A band-filling lower bound for the infinite-U Hubbard model on the stacked honeycomb lattice at n = 5/8

Spin-½ electrons move on an infinite three-dimensional lattice with sites A and B in each cell, and the operators c are projected so that no site is doubly occupied. Each cell's bonds, with the far end's cell offset in brackets, are of two types:
  α: A–B, B–A(1,0,0), B–A(0,1,0), with t = 1
  β (between layers): A–A(0,0,1), B–B(0,0,1), with t = 0.25
Each site has five bonds.

  H = −Σ_bonds t T_ij,

with T_ij = Σ_σ (c†_iσ c_jσ + h.c.) and n_i = n_i↑ + n_i↓. There are n = 5/8 electrons per site, or 5/4 per cell, and e is the ground-state energy per site. How well does Pauli's principle for the projected operators bound e?

Bounds are rounded outwards (lower ones down, upper ones up), and a tiny safety margin can shift even round values. Gaps and percentages come from the printed numbers.

All sites are equivalent, so a ground state averaged over lattice symmetries and spin rotations has ⟨n_iσ⟩ = 5/16. The projected operators obey {c_iσ, c†_jσ} = δ_ij (1 − n_i,−σ), so a level ε of the hopping matrix holds at most 11/16 of an electron of each spin. For any μ,
  e ≥ 0.625μ + 2 avg f(ε), with f = min(0, τ) and τ = (11/16)(ε − μ),
where avg is the mean over the levels.

At wave vector k the levels solve ε² + (cos k₃)ε − 2.875 − 2 cos k₁ − 2 cos k₂ − 2 cos(k₁ − k₂) + 0.125 cos 2k₃ = 0. Let w sum the products of t over the walks of j steps from A to each site. By j:
    1: 1 on B(−1,0,0), B(0,−1,0), B; 0.25 on A(0,0,−1), A(0,0,1). Σw² = 3.125.
    2: 3.125 on A; 1 on A(−1,0,0), A(−1,1,0), A(0,−1,0), A(0,1,0), A(1,−1,0), A(1,0,0); 0.5 on B(−1,0,−1), B(−1,0,1), B(0,−1,−1), B(0,−1,1), B(0,0,−1), B(0,0,1); 0.0625 on A(0,0,−2), A(0,0,2). Σw² = 2211/128.
The moment M_j = avg ε^j is (−1)^j w at the start, and M_2j = Σw². These and longer walks give M_2 = 3.125, M_4 = 2211/128, M_6 ≈ 122.18 and M_8 ≈ 989.52, and odd ones vanish. Numbers marked ≈ are rounded from exact fractions, which the later steps use.

A site's |t| add up to 3.5, so x = ε/3.5 lies in [−1, 1], and any polynomial p(x) ≤ f there gives a bound. It suffices that p ≤ 0 and p ≤ τ, which exact root isolation confirms. The mean of x^j is M_j/3.5^j, shown rounded where it is long.
  μ = −0.2: τ = 0.6875ε + 0.1375, p = −1.183x² + 1.068x − 0.242, and −0.125 + 2(−0.242 − 1.183 × 25/98) gives e ≥ −1.2126.
  μ = −0.2: τ = 0.6875ε + 0.1375, p = 0.664x⁴ + 0.109x³ − 1.623x² + 1.025x − 0.176, and −0.125 + 2(−0.176 − 1.623 × 25/98 + 0.664 × 0.115108) gives e ≥ −1.1522.
  μ = −0.3: τ = 0.6875ε + 0.20625, p = −1.365x⁶ − 0.601x⁵ + 2.396x⁴ + 0.769x³ − 2.18x² + 0.827x − 0.092, and −0.1875 + 2(−0.092 − 2.18 × 25/98 + 2.396 × 0.115108 − 1.365 × 0.0664673) gives e ≥ −1.1137.
For the last, with each entry rounded from its exact value:
ε | τ | f | p
−3.5 | −2.200 | −2.200 | −2.236
−2.625 | −1.598 | −1.598 | −1.605
−1.75 | −0.997 | −0.997 | −0.999
−0.875 | −0.395 | −0.395 | −0.437
0 | 0.206 | 0 | −0.092
0.875 | 0.808 | 0 | −0.001
1.75 | 1.409 | 0 | −0.018
2.625 | 2.011 | 0 | −0.001
3.5 | 2.613 | 0 | −0.246

Upper bounds come from trial states. Uncorrelated sites, filled at random, have energy 0. A Fermi sea with one fixed spin direction on each site (a net spin of 0.31 per site) gives e ≤ −0.7145. Separate rods holding 8/15 of the bonds, in matrix-product states of bond dimension 50, give e ≤ −0.6776. A gap is the distance from a lower bound to −0.7145, relative to the energy 0.7145 gained over the uncorrelated sites.

Higher degrees use longer walks:
highest degree allowed | μ | lower bound | gap | seconds
2 | −0.2 | −1.2126 | 70% | 0.1
4 | −0.2 | −1.1522 | 61% | <0.1
6 | −0.3 | −1.1137 | 56% | <0.1
8 | −0.28 | −1.0997 | 54% | 0.1
12 | −0.48 | −1.0832 | 52% | 0.1
16 | −0.49 | −1.0763 | 51% | 0.2
24 | −0.49 | −1.0710 | 50% | 0.4

Without the projection, the degree-24 bound on the free band is −1.3013, a gap of 82%. The table's last row closes 39% of that.

Anderson's bound instead spreads one cell of H − μN over equivalent terms of an operator h on the sites B000 A001 B001 B002 A011 A101, numbered from 1, and takes its lowest level over all particle numbers. Sites are named by position, so B100 is site B of cell (1,0,0). The best weights, at μ = 1.01, round to
  h = −3(T_23 + T_35 + T_36)/3 − 0.5(T_13 + T_34)/2 − 0.04(n_1 + n_4)/2 − 0.75(n_2 + n_5 + n_6)/3 − 1.23 n_3.
With 0, 1, 2, … electrons the lowest levels are about 0.00, −2.57, −3.114, −3.120, −3.124, −3.121, −2.02. The proved minimum gives e ≥ [−3.1243 + 1.01 × 1.25]/2 = −0.9309. A separate certificate, not shown, has less rounded coefficients, and its own minimum over all particle numbers gives −0.9299.
Below, n varies, and new upper bounds are from mean-field states.
n | no projection | degree 24 | cluster | upper bound
1/8 | −0.3688 | −0.3660 | −0.4376 | −0.3309
1/4 | −0.6679 | −0.6514 | −0.7969 | −0.5590
1/2 | −1.1282 | −1.0137 | −1.0257 | −0.7881
5/8 | −1.3013 | −1.0710 | −0.9299 | −0.7145
3/4 | −1.4397 | −0.9277 | −0.7740 | −0.5590
7/8 | −1.5392 | −0.5849 | −0.4376 | −0.3309
The cluster beats the degree-24 bound at n = 5/8, 3/4 and 7/8.

Result: −0.9299 ≤ e ≤ −0.7145, a gap of 30%. The lower bound comes from the separate certificate for the cluster.